The hyperfine ground state of an organic radical with 29 nuclei

A spin 1/2, S₁, has H = Σ A S₁·I (model values, MHz) with 3 × ¹⁹F (I = 1/2, A = 20), 3 × ¹⁹F (I = 1/2, A = 15), 9 × ¹⁹F (I = 1/2, A = 10), 6 × ²H (I = 1, A = 8), 4 × ²H (I = 1, A = 4), 3 × ¹⁹F (I = 1/2, A = 2) and 1 × ¹³C (I = 1/2, A = −24). Bound the lowest energy E₀.

Bounds are rounded outwards (lower ones down, upper ones up), term by term in the sums for δ. Errors come from the printed bounds.

E₀ is at least the sum of the minima of H's parts, and for spins a ≤ b a dot product lies between −a(b+1) and ab. Nucleus by nucleus, E₀ ≥ −3×20×(1/2)×(1/2 + 1) − 3×15×(1/2)×(1/2 + 1) − 9×10×(1/2)×(1/2 + 1) − 6×8×(1/2)×(1 + 1) − 4×4×(1/2)×(1 + 1) − 3×2×(1/2)×(1/2 + 1) − 24×(1/2)×(1/2) = −220.75.

Call the groups' total spins S₂ to S₈. A star of bonds has no sign problem, so by Perron–Frobenius the ground state has each at its largest size, K = 3×1/2 = 3/2 for S₂, 3×1/2 = 3/2 for S₃, 9×1/2 = 9/2 for S₄, 6×1 = 6 for S₅, 4×1 = 4 for S₆, 3×1/2 = 3/2 for S₇ and 1/2 for S₈. Lieb–Mattis gives its total spin, S = |3/2 + 3/2 + 9/2 + 6 + 4 + 3/2 − 1/2 − 1/2| = 18. The collinear state gives E₀ ≤ −(1/2)×(20×3/2 + 15×3/2 + 10×9/2 + 8×6 + 4×4 + 2×3/2 + 24×1/2) = −88.25, and group by group E₀ ≥ −20×(1/2)×(3/2 + 1) − 15×(1/2)×(3/2 + 1) − 10×(1/2)×(9/2 + 1) − 8×(1/2)×(6 + 1) − 4×(1/2)×(4 + 1) − 2×(1/2)×(3/2 + 1) − 24×(1/2)×(1/2) = −117.75.

Slice the couplings into nested layers, each with one coupling to a sum of spins S(…):
  5 S₁·S₂ ≥ −5×(1/2)×(3/2 + 1) = −6.25
  5 S₁·S(2,3) ≥ −5×(1/2)×(3 + 1) = −10
  2 S₁·S(2,3,4) ≥ −2×(1/2)×(15/2 + 1) = −8.5
  4 S₁·S(2,3,4,5) ≥ −4×(1/2)×(27/2 + 1) = −29
  2 S₁·S(2…6) ≥ −2×(1/2)×(35/2 + 1) = −18.5
  2 S₁·S(2…7) ≥ −2×(1/2)×(19 + 1) = −20
  −24 S₁·S₈ ≥ −24×(1/2)×(1/2) = −6
So E₀ ≥ −98.25.

The negative couplings give at least −6, and the positive ones can be treated better. For spin 1/2 and A > 0 the ground state has every group up and the central spin down, mixed with single flip-flops. Its energy is −ΣAK/2 − δ, where the secular equation reads δ = Σ A²K/(2ΣAK + 2δ − A). Here 2ΣAK = 329 and A²K = 20²×3/2 = 600, 15²×3/2 = 337.5, 10²×9/2 = 450, 8²×6 = 384, 4²×4 = 64, 2²×3/2 = 6. The right side falls with δ, so upper and lower bounds alternate, starting from half the largest A:
  δ ≤ 10 gives δ ≥ 600/329 + 337.5/334 + 450/339 + 384/341 + 64/345 + 6/347 ≥ 1.823 + 1.01 + 1.327 + 1.126 + 0.185 + 0.017 = 5.488
  δ ≥ 5.488 gives δ ≤ 600/319.976 + 337.5/324.976 + 450/329.976 + 384/331.976 + 64/335.976 + 6/337.976 ≤ 1.876 + 1.039 + 1.364 + 1.157 + 0.191 + 0.018 = 5.645
  δ ≤ 5.645 gives δ ≥ 600/320.29 + 337.5/325.29 + 450/330.29 + 384/332.29 + 64/336.29 + 6/338.29 ≥ 1.8733 + 1.0375 + 1.3624 + 1.1556 + 0.1903 + 0.0177 = 5.6368
  δ ≥ 5.6368 gives δ ≤ 600/320.2736 + 337.5/325.2736 + 450/330.2736 + 384/332.2736 + 64/336.2736 + 6/338.2736 ≤ 1.8734 + 1.0376 + 1.3626 + 1.1557 + 0.1904 + 0.0178 = 5.6375
So E₀ ≥ −6 − (329/4 + 5.6375) = −93.8875.

From above, couple spins of sizes a and b to c (a ⊗ b → c), step by step. In a coupled state Sᵢ acts as gᵢS(X) (projection theorem), with g = 1 at first. Joining X to Y adds the energy G times the product S(X)·S(Y), where G = Σ A gᵢgⱼ over the bonds between them:
  Align S(1,8) to 1: g = 1/2, inner bonds −24×0.25 = −6.
  Align S(2,3,4,5) to 27/2: g = 1/9 for spin 3/2, 1/3 for spin 9/2 and 4/9 for spin 6.
  Align S(6,7) to 11/2: g = 3/11 for spin 3/2 and 8/11 for spin 4.
  S(1,8) with S(2,3,4,5), 1 ⊗ 27/2 → 25/2: product (168.75 − 2 − 195.75)/2 = −14.5, G = 20×(1/9)×(1/2) + 15×(1/9)×(1/2) + 10×(1/3)×(1/2) + 8×(4/9)×(1/2) = 97/18, energy −2813/36; g scales by (2 − 14.5)/168.75 = −2/27 and 29/27.
  S(1…5,8) with S(6,7), 25/2 ⊗ 11/2 → 18: product (342 − 168.75 − 35.75)/2 = 68.75, G = 4×(−1/27)×(8/11) + 2×(−1/27)×(3/11) = −38/297, energy −475/54.
So E₀ ≤ −6 − 2813/36 − 475/54 < −92.935, with S = 18.

Diagonalizing 34 states certifies −93.860 ≤ E₀ ≤ −93.859 MHz. Measured from the upper end, and relative to the 5.609 that it gains below the collinear state, the errors are 2262% for nuclei, 426% for groups, 78% for layers, 0.51% for δ and 16% for the coupled state. At total Sᶻ = 18, ⟨Sᶻ⟩ ≈ −0.466 for S₁, 1.482 for S₂, 1.489 for S₃, 4.483 for S₄, 5.985 for S₅, 3.997 for S₆, 1.500 for S₇ and −0.470 for S₈.